Effective mass along ∇z from the ground state's density, in a monoclinic lattice with space group P2

In the infinite continuum, H = −∇² + (∇²√ρ)/√ρ has ground state √ρ, where

ρ = 1 + 0.15 C₁ + 0.2 C₂ − 0.2 C₃ + 0.5 C₄
C₁ = cos x
C₂ = cos y
C₃ = cos z
C₄ = cos x sin y

The coordinates are the phases of the reciprocal basis vectors, in which ∇² = ∂x² + 0.5∂x∂z + 1.25∂y² + 1.5∂z². For small k along ∇z the lowest band is φ|k|². Bound φ = m/m*, which is also a mean-field condensate's superfluid fraction at this density.

Bounds and percentage ranges are rounded outwards (lower limits down, upper ones up). Percentages come from the printed numbers.

For periodic u, the state √ρ exp(iκ(z + u)) has energy κ²J, where J = ⟨ρ|∇(z + u)|²⟩ is a mean over the cell. The best u is exact to order κ², so φ = min J/1.5. Subdividing the cell proves 0.11 ≤ ρ ≤ 1.89, so φ ≥ 0.11. By Cauchy–Schwarz, any conserved current also gives a lower bound. A uniform one gives φ ≥ 1/⟨1/ρ⟩ ≥ 0.84. At fixed z, ρ averages to 1 − 0.2 cos z, so the best u(z) gives the harmonic mean of that, φ ≤ 0.980.

Any u has a residual r = ∇·ρ∇(z + u), and correcting it would lower J by exactly ⟨r (−∇·ρ∇)⁻¹ r⟩. Replacing ρ there by its extremes puts the minimum between J − R/0.11 and J − R/1.89, where R = ⟨r (−∇²)⁻¹ r⟩. These 14 waves are needed, with −∇²f = tf:

wave | t | mean square
f₁ = sin x | 1 | 1/2
f₂ = sin z | 1.5 | 1/2
f₃ = sin x sin y | 2.25 | 1/4
f₄ = sin(x − z) | 2 | 1/2
f₅ = sin x cos y | 2.25 | 1/4
f₆ = cos y sin z | 2.75 | 1/4
f₇ = sin(x + z) | 3 | 1/2
f₈ = sin(x − z) sin y | 3.25 | 1/4
f₉ = sin 2x | 4 | 1/2
f₁₀ = sin(x + z) sin y | 4.25 | 1/4
f₁₁ = sin 2x sin y | 5.25 | 1/4
f₁₂ = sin x sin 2y | 6 | 1/4
f₁₃ = sin 2z | 6 | 1/2
f₁₄ = sin 2x cos 2y | 9 | 1/4

∇z·∇C₁ = −0.25 f₁, ∇z·∇C₂ = 0, ∇z·∇C₃ = −1.5 f₂ and ∇z·∇C₄ = −0.25 f₃. So u = 0 has r = −0.0375 f₁ + 0.3 f₂ − 0.125 f₃ and R = 0.0375²×(1/2)/1 + 0.3²×(1/2)/1.5 + 0.125²×(1/4)/2.25 ≈ 0.03244, giving 0.803 ≤ φ ≤ 0.989, which gains nothing from below. Next vary u in f₁, f₂ and f₃.

−∇·(C₁∇f₁) = f₉
−∇·(C₂∇f₁) = f₅
−∇·(C₃∇f₁) = (3/8) f₄ + (5/8) f₇
−∇·(C₄∇f₁) = f₁₁
−∇·(C₁∇f₂) = −(5/8) f₄ + (7/8) f₇
−∇·(C₂∇f₂) = (3/2) f₆
−∇·(C₃∇f₂) = (3/2) f₁₃
−∇·(C₄∇f₂) = −(5/8) f₈ + (7/8) f₁₀
−∇·(C₁∇f₃) = (13/8) f₁₁
−∇·(C₂∇f₃) = (7/4) f₁₂
−∇·(C₃∇f₃) = f₈ + (5/4) f₁₀
−∇·(C₄∇f₃) = (1/2) f₉ − (9/8) f₁₄

With coefficients c₁, c₂ and c₃, J = 1.5 + 0.0375 c₁ − 0.3 c₂ + 0.0625 c₃ + 0.5 c₁² + 0.75 c₂² + 0.5625 c₃². Near its minimum, u = −0.04 f₁ + 0.2 f₂ − 0.06 f₃ has J ≈ 1.4676 and
r = 0.0025 f₁ + 0.01 f₃ + 0.01575 f₄ + 0.008 f₅ − 0.06 f₆ − 0.03125 f₇ + 0.0505 f₈ + 0.021 f₉ − 0.1025 f₁₀ + 0.034625 f₁₁ + 0.021 f₁₂ + 0.06 f₁₃ − 0.03375 f₁₄.
Then R ≈ 0.00185 (its largest parts being 33% from f₁₀, 18% from f₆ and 16% from f₁₃), so 0.967 ≤ φ ≤ 0.978. The best u has the symmetry of ∇z·∇ρ, and all such waves up to a cutoff give:

symmetrized waves in u | J/1.5 ≤ | φ ≥ | φ ≤ | width/(1 − φ) | time
5 with t ≤ 2.25 | 0.9784 | 0.9677 | 0.9778 | 44% | 2 ms
11 with t ≤ 4 | 0.9779 | 0.9710 | 0.9775 | 28% | 2 ms
25 with t ≤ 6.5 | 0.9771 | 0.9758 | 0.9770 | 5.2% | 1 ms
57 with t ≤ 11.5 | 0.97691 | 0.97667 | 0.97689 | 0.95% | 2 ms
133 with t ≤ 19.25 | 0.976867 | 0.976825 | 0.976865 | 0.17% | 4 ms
296 with t ≤ 33.25 | 0.9768593 | 0.9768543 | 0.9768590 | 0.020% | 9 ms
496 with t ≤ 47 | 0.9768584 | 0.9768571 | 0.9768584 | 0.0056% | 19 ms

So 1.0236898 ≤ m*/m ≤ 1.0236912. Second order in ρ − 1 gives 1 − 0.03244/1.5, which is provably too high, by 6.5% to 6.6% of 1 − φ. Along ∇x, φ lies in [0.9564, 0.9565], so that direction is heavier. Along ∇y, φ lies in [0.9405, 0.9406], so that direction is heavier.

Changing the modulation gives:

ρ | second order | certified φ
1 + 0.075 C₁ + 0.1 C₂ − 0.1 C₃ + 0.25 C₄ | 0.9946 | [0.9945, 0.9946]
1 + 0.2 C₂ − 0.2 C₃ + 0.5 C₄ | 0.9788 | [0.9776, 0.9777]
1 + 0.15 C₁ − 0.2 C₃ + 0.5 C₄ | 0.9784 | [0.9771, 0.9772]
1 + 0.15 C₁ + 0.2 C₂ + 0.5 C₄ | 0.9984 | [0.9982, 0.9983]
1 + 0.15 C₁ + 0.2 C₂ − 0.2 C₃ | 0.9795 | [0.9789, 0.9790]